A one-dimensional cluster A₂BC with contact forces

The real line holds two bosons A of mass 1, one particle B of mass 9 and one particle C of mass 1. H = Σpᵢ²/2mᵢ + Σgᵢⱼδ(xᵢ − xⱼ) over six pairs (ħ = 1), where g(AA) = −3, g(AB) = −2, g(AC) = −1 and g(BC) = −1. Is A₂BC stable, and where is the bottom E of its spectrum?

Decimal bounds, including those on the margin of stability, are rounded outwards (lower ones down, upper ones up). Percentages come from the printed bounds.

A pair of reduced mass μ has the cusp exp(−κ|x|), with κ = −μg: κ(AA) = 3 × 1/2 = 3/2, κ(AB) = 2 × 9/10 = 9/5, κ(AC) = 1 × 1/2 = 1/2 and κ(BC) = 1 × 9/10 = 9/10. So A₂ is bound at −½ × 3/2 × 3 = −9/4, AB is bound at −½ × 9/5 × 2 = −9/5, AC is bound at −½ × 1/2 × 1 = −1/4 and BC is bound at −½ × 9/10 × 1 = −9/20.

Hall–Post: the internal kinetic energy is the sum of the pairs' relative ones with weights (mᵢ + mⱼ)/12, and each weight divides that pair's energy. That gives E ≥ −(9/4)/(1/6) − 2 × (9/5)/(5/6) − 2 × (1/4)/(1/6) − (9/20)/(5/6) = −534/25 = −21.3600.

Barta: E is at least the least Hψ/ψ of any positive ψ. The product ψ of the six cusps cancels every δ, and decays in each gap at the rate a = Σκ of the pairs spanning it. With vᵢ = −∂ᵢ ln ψ/mᵢ, the six orderings up to reflection have
ordering | a | v | Hψ/ψ = −Σ½mv² | probability
AABC | 19/5, 23/5, 19/10 | −19/5, −4/5, 3/10, 19/10 | −361/50 − 8/25 − 81/200 − 361/200 = −39/4 | 0.2421
AACB | 19/5, 23/5, 9/2 | −19/5, −4/5, 1/10, 1/2 | −361/50 − 8/25 − 1/200 − 9/8 = −867/100 | 0.1022
ABAC | 19/5, 47/10, 19/10 | −19/5, −1/10, 14/5, 19/10 | −361/50 − 9/200 − 98/25 − 361/200 = −1299/100 | 0.2370
ABCA | 19/5, 47/10, 19/5 | −19/5, −1/10, 9/10, 19/5 | −361/50 − 9/200 − 81/200 − 361/50 = −1489/100 | 0.1185
ACAB | 19/5, 47/10, 9/2 | −19/5, −9/10, 1/5, 1/2 | −361/50 − 81/200 − 1/50 − 9/8 = −877/100 | 0.1001
BAAC | 9/2, 47/10, 19/10 | −1/2, −1/5, 14/5, 19/10 | −9/8 − 1/50 − 98/25 − 361/200 = −687/100 | 0.2001
The least value, in ABCA, proves E ≥ −1489/100 = −14.8900. The probabilities go as 1/Πa, and averaging with their unrounded values gives E ≤ −10.3420.

The v need not be a gradient. Squaring ∂ᵢ + mᵢvᵢ proves E ≥ −max Σ½mv² whenever the separation speeds of two neighbours, before and after their exchange, add up to at least −2g: 6 for AA, 4 for AB, 2 for AC and 2 for BC. The optimum rounds to this, with v reversed and negated in mirror images.
ordering | v | Σ½mv²
AABC | −3.98, −0.98, 0.34, 1.85 | 10.63185
AACB | −4.13, −1.13, 0.08, 0.57 | 10.63215
ABAC | −3.21, −0.15, 2.53, 2.08 | 10.61695
ABCA | −3.05, −0.13, 0.87, 3.32 | 10.61695
ACAB | −3.98, −1.24, −0.45, 0.63 | 10.5763
BAAC | −0.67, 0.27, 3.27, 2.53 | 10.6034
In ABAC, for instance, AB has 3.06 + 0.94 = 4 with BAAC, BA has 2.68 + 1.32 = 4 with AABC and AC has −0.45 + 2.45 = 2 with ABCA. Hence E ≥ −10.63215.

For an upper bound, let the rate in a gap depend freely on the two groups that it separates: a = 3.6 for A–ABC, 5.1 for B–A₂C, 2 for C–A₂B, 4.8 for A₂–BC and 4.8 for AB–AC.
ordering | probability | v | Σ½mv² | contacts Σga
AABC | 0.2472 | −3.6, −1.2, 14/45, 2 | 9.636 | −10.8 − 9.6 − 2 = −22.4
AACB | 0.0969 | −3.6, −1.2, −0.3, 17/30 | 8.690 | −10.8 − 4.8 − 5.1 = −20.7
ABAC | 0.2472 | −3.6, −2/15, 2.8, 2 | 12.48 | −7.2 − 9.6 − 2 = −18.8
ABCA | 0.1373 | −3.6, −2/15, 1.2, 3.6 | 13.76 | −7.2 − 4.8 − 3.6 = −15.6
ACAB | 0.0969 | −3.6, −1.2, −0.3, 17/30 | 8.690 | −3.6 − 4.8 − 10.2 = −18.6
BAAC | 0.1745 | −17/30, 0.3, 2.8, 2 | 7.410 | −10.2 − 14.4 − 2 = −26.6
The unrounded entries give E ≤ −10.4427, and sums of 3, 8 and 24 such functions, with identical particles told apart and then symmetrized, give −10.4655, −10.5059 and −10.5199 (1.5 s).

Against E ≤ −10.5199, relative gaps are 103% for Hall–Post, 42% for Barta and 0.92% for the unrounded v, whose bound is −10.6164 (20 ms). Uncertified, the optimum's multipliers (and the trial state) give probability 0.266 (0.254) to ABAC, 0.248 (0.247) to AABC and 0.141 (0.162) to BAAC, the trial state's three likeliest orderings, while ⟨δ⟩ is 2.17 (2.13) for AA, 2.59 (2.57) for AB, 1.38 (1.35) for AC and 1.62 (1.65) for BC.

The same bound on the fragments gives thresholds of at least −8.0507 for C + A₂B, at least −3.2198 for B + A₂C, at least −3.0715 for A + ABC, −27/10 for A₂ + BC and −41/20 for AB + AC. So A₂BC is stable, by at least 2.4692, or about 23% of |E|.